Onsager's bound for Nd³³⁺

In atomic units and in the continuum, 27 electrons around a fixed charge 60 have H = Σ (pᵢ²/2 − 60/rᵢ) + Σ 1/rᵢⱼ, with 351 pairs. Bound the lowest energy E.

Final and intermediate bounds are rounded outwards (lower ones down, upper ones up), with their coefficients rounded in the safe direction. Gaps and percentages come from the printed numbers.

1. Bare shells. The repulsion is positive and can be dropped. The levels −1800/n², with 2n² places each, fill as 2, 8, 17, so E ≥ −1800·(2 + 8/4 + 17/9) = −10600.

2. Screened shells. Let v = δ/(e^(δr) − 1). Lowering the centrifugal 1/r² to v² + δv makes −60v solvable (Eckart), with levels −(60/n − nδ/2)²/2 for all ℓ < n. Once n²δ ≥ 120 a level counts as 0, which is higher. Their filled sum is at least
S = −(60 − δ/2)² − 4(30 − δ)² − (17/2)(20 − 3δ/2)² = −10600 + 810δ − 187δ²/8.
A cloud with potential Q(1/r − v) turns p²/2 − 60/r into Q/60 of the screened operator plus 1 − Q/60 of the bare one, and each is filled separately.

3. Onsager's inequality. The kernel (1 − e^(−μr))/r < 1/r is positive definite, and completing its square about a potential u(r)/r with u(0) = 0 gives Σ 1/rᵢⱼ ≥ Σ u(rᵢ)/rᵢ − ½∫(u′² + u″²/μ²)dr − 27μ/2. For u = Q(1 − rv) the integral term is Q²(δ + δ³/(5μ²))(15 − π²)/36, and (15 − π²)/36 < 1/7. The best μ/δ is near (4Q²/945)^(1/3). Here and below, the rows show the best Q from a scan of integers, and a few others.
Q = 13, μ = 0.89δ: E ≥ (13/60)S − (47/60)·10600 − (169/7 + 169/(35·0.89²) + 27·0.89/2)δ ≥ −10600 + 133.2δ − 5.065δ², at least −9725 for δ = 13.
Q = 20, μ = 1.2δ: E ≥ (1/3)S − (2/3)·10600 − (400/7 + 400/(35·1.2²) + 27·1.2/2)δ ≥ −10600 + 188.7δ − 7.792δ², at least −9458 for δ = 12.
Q = 27, μ = 1.5δ: E ≥ (9/20)S − (11/20)·10600 − (729/7 + 729/(35·1.5²) + 27·1.5/2)δ ≥ −10600 + 230.8δ − 10.52δ², at least −9335 for δ = 11.
Q = 31, μ = 1.6δ: E ≥ (31/60)S − (29/60)·10600 − (961/7 + 961/(35·1.6²) + 27·1.6/2)δ ≥ −10600 + 248.8δ − 12.08δ², at least −9320 for δ = 10.

4. A trial state. For this bound, take the filling 1s² 2p⁶ 2s² 3d¹⁰ 3s² 3p⁵, which needn't be the atom's own. Average over determinants and drop exchange. By Newton's theorem each pair repels by at most ⟨1/r⟩ of its later member, so each subshell sees a point charge Z* and can be hydrogenic. Within a nodeless one there is a further factor 1 − C(4n, 2n)/16ⁿ, at most 5/8 for 1s, 0.73 for 2p and 0.78 for 3d. Some combination of hydrogenic 2p and 3p is orthogonal to the 2p already chosen, and serves as 3p with energy at most −Z*²/18; likewise for 2s and 3s.
1s²: Z* = 60 − 5/16 = 59.6875, energy −2·59.6875²/2 ≤ −3562
2p⁶: Z* = 60 − 2 − 2.5·0.73 = 56.175, energy −6·56.175²/8 ≤ −2366
2s²: Z* = 60 − 8 − 0.5 = 51.5, energy −2·51.5²/8 ≤ −663
3d¹⁰: Z* = 60 − 10 − 4.5·0.78 = 46.49, energy −10·46.49²/18 ≤ −1200
3s²: Z* = 60 − 20 − 0.5 = 39.5, energy −2·39.5²/18 ≤ −173
3p⁵: Z* = 60 − 22 − 2 = 36, energy −5·36²/18 = −360
The sum gives E ≤ −8324.

Result: −9320 ≤ E ≤ −8324. Relative to the trial state's total binding, 8324, the gaps are 27.3% (no repulsion) and 12.0% (Onsager). Screening with Q = 31 closes 56.2% of the first gap.

Uncertified slack: at Q = 31 and δ = 10 the true one-particle levels are 1s² −1651.5, 2s² −320.5, 2p⁶ −316.4, 3s² −99.7, 3p⁶ −96.5, 3d⁹ −89.6. They sum to about −7427, against (31/60)S − (29/60)·10600 ≈ −7623, so step 2 loses 196. A numerical mean field with exchange gives −8652, which is 328 below the trial bound. That leaves 472 of the gap 996 to Onsager's step and that estimate's own error.

Second case. Onsager's bound for Hg⁵³⁺. 27 electrons around a fixed charge 80 have H = Σ (pᵢ²/2 − 80/rᵢ) + Σ 1/rᵢⱼ, with 351 pairs.

1. Bare shells. The levels −3200/n², with 2n² places each, fill as 2, 8, 17, so E ≥ −3200·(2 + 8/4 + 17/9) = −169600/9 ≥ −18845.

2. Screened shells. Their filled sum is at least
S = −(80 − δ/2)² − 4(40 − δ)² − (17/2)(80/3 − 3δ/2)² = −169600/9 + 1080δ − 187δ²/8.

3. Onsager's inequality. The kernel (1 − e^(−μr))/r < 1/r is positive definite, and completing its square about a potential u(r)/r with u(0) = 0 gives Σ 1/rᵢⱼ ≥ Σ u(rᵢ)/rᵢ − ½∫(u′² + u″²/μ²)dr − 27μ/2. The best μ/δ is near (4Q²/945)^(1/3).
Q = 13, μ = 0.89δ: E ≥ (13/80)S − (67/80)·18845 − (169/7 + 169/(35·0.89²) + 27·0.89/2)δ ≥ −18845 + 133.2δ − 3.799δ², at least −17679 for δ = 18.
Q = 20, μ = 1.2δ: E ≥ (1/4)S − (3/4)·18845 − (400/7 + 400/(35·1.2²) + 27·1.2/2)δ ≥ −18845 + 188.7δ − 5.844δ², at least −17322 for δ = 16.
Q = 27, μ = 1.5δ: E ≥ (27/80)S − (53/80)·18845 − (729/7 + 729/(35·1.5²) + 27·1.5/2)δ ≥ −18845 + 230.8δ − 7.890δ², at least −17159 for δ = 15.
Q = 31, μ = 1.6δ: E ≥ (31/80)S − (49/80)·18845 − (961/7 + 961/(35·1.6²) + 27·1.6/2)δ ≥ −18845 + 248.8δ − 9.058δ², at least −17138 for δ = 14.

4. A trial state.
1s²: Z* = 80 − 5/16 = 79.6875, energy −2·79.6875²/2 ≤ −6350
2p⁶: Z* = 80 − 2 − 2.5·0.73 = 76.175, energy −6·76.175²/8 ≤ −4351
2s²: Z* = 80 − 8 − 0.5 = 71.5, energy −2·71.5²/8 ≤ −1278
3d¹⁰: Z* = 80 − 10 − 4.5·0.78 = 66.49, energy −10·66.49²/18 ≤ −2456
3s²: Z* = 80 − 20 − 0.5 = 59.5, energy −2·59.5²/18 ≤ −393
3p⁵: Z* = 80 − 22 − 2 = 56, energy −5·56²/18 ≤ −871
The sum gives E ≤ −15699.

Result: −17138 ≤ E ≤ −15699. Relative to the trial state's total binding, 15699, the gaps are 20.0% (no repulsion) and 9.2% (Onsager). Screening with Q = 31 closes 54.3% of the first gap.

Uncertified slack: at Q = 31 and δ = 14 the true one-particle levels are 1s² −2992.5, 2s² −620.3, 2p⁶ −614.3, 3s² −217.5, 3p⁶ −212.8, 3d⁹ −202.9. They sum to about −14449, against (31/80)S − (49/80)·18845 ≈ −14761, so step 2 loses 312. A numerical mean field with exchange gives −16183, which is 484 below the trial bound. That leaves 643 of the gap 1439 to Onsager's step and that estimate's own error.

Third case. Onsager's bound for Fl⁸⁷⁺. 27 electrons around a fixed charge 114 have H = Σ (pᵢ²/2 − 114/rᵢ) + Σ 1/rᵢⱼ, with 351 pairs.

1. Bare shells. The levels −6498/n², with 2n² places each, fill as 2, 8, 17, so E ≥ −6498·(2 + 8/4 + 17/9) = −38266.

2. Screened shells. Their filled sum is at least
S = −(114 − δ/2)² − 4(57 − δ)² − (17/2)(38 − 3δ/2)² = −38266 + 1539δ − 187δ²/8.

3. Onsager's inequality. The kernel (1 − e^(−μr))/r < 1/r is positive definite, and completing its square about a potential u(r)/r with u(0) = 0 gives Σ 1/rᵢⱼ ≥ Σ u(rᵢ)/rᵢ − ½∫(u′² + u″²/μ²)dr − 27μ/2. The best μ/δ is near (4Q²/945)^(1/3).
Q = 13, μ = 0.89δ: E ≥ (13/114)S − (101/114)·38266 − (169/7 + 169/(35·0.89²) + 27·0.89/2)δ ≥ −38266 + 133.2δ − 2.666δ², at least −36603 for δ = 25.
Q = 20, μ = 1.2δ: E ≥ (10/57)S − (47/57)·38266 − (400/7 + 400/(35·1.2²) + 27·1.2/2)δ ≥ −38266 + 188.7δ − 4.101δ², at least −36096 for δ = 23.
Q = 27, μ = 1.5δ: E ≥ (9/38)S − (29/38)·38266 − (729/7 + 729/(35·1.5²) + 27·1.5/2)δ ≥ −38266 + 230.8δ − 5.537δ², at least −35862 for δ = 21.
Q = 30, μ = 1.6δ: E ≥ (5/19)S − (14/19)·38266 − (900/7 + 900/(35·1.6²) + 27·1.6/2)δ ≥ −38266 + 244.7δ − 6.152δ², at least −35833 for δ = 20.

4. A trial state.
1s²: Z* = 114 − 5/16 = 113.6875, energy −2·113.6875²/2 ≤ −12924
2p⁶: Z* = 114 − 2 − 2.5·0.73 = 110.175, energy −6·110.175²/8 ≤ −9103
2s²: Z* = 114 − 8 − 0.5 = 105.5, energy −2·105.5²/8 ≤ −2782
3d¹⁰: Z* = 114 − 10 − 4.5·0.78 = 100.49, energy −10·100.49²/18 ≤ −5610
3s²: Z* = 114 − 20 − 0.5 = 93.5, energy −2·93.5²/18 ≤ −971
3p⁵: Z* = 114 − 22 − 2 = 90, energy −5·90²/18 = −2250
The sum gives E ≤ −33640.

Result: −35833 ≤ E ≤ −33640. Relative to the trial state's total binding, 33640, the gaps are 13.8% (no repulsion) and 6.5% (Onsager). Screening with Q = 30 closes 52.6% of the first gap.

Uncertified slack: at Q = 30 and δ = 20 the true one-particle levels are 1s² −6211.1, 2s² −1376.1, 2p⁶ −1367.8, 3s² −530.1, 3p⁶ −523.5, 3d⁹ −509.9. They sum to about −32171, against (5/19)S − (14/19)·38266 ≈ −32627, so step 2 loses 456. A numerical mean field with exchange gives −34394, which is 754 below the trial bound. That leaves 983 of the gap 2193 to Onsager's step and that estimate's own error.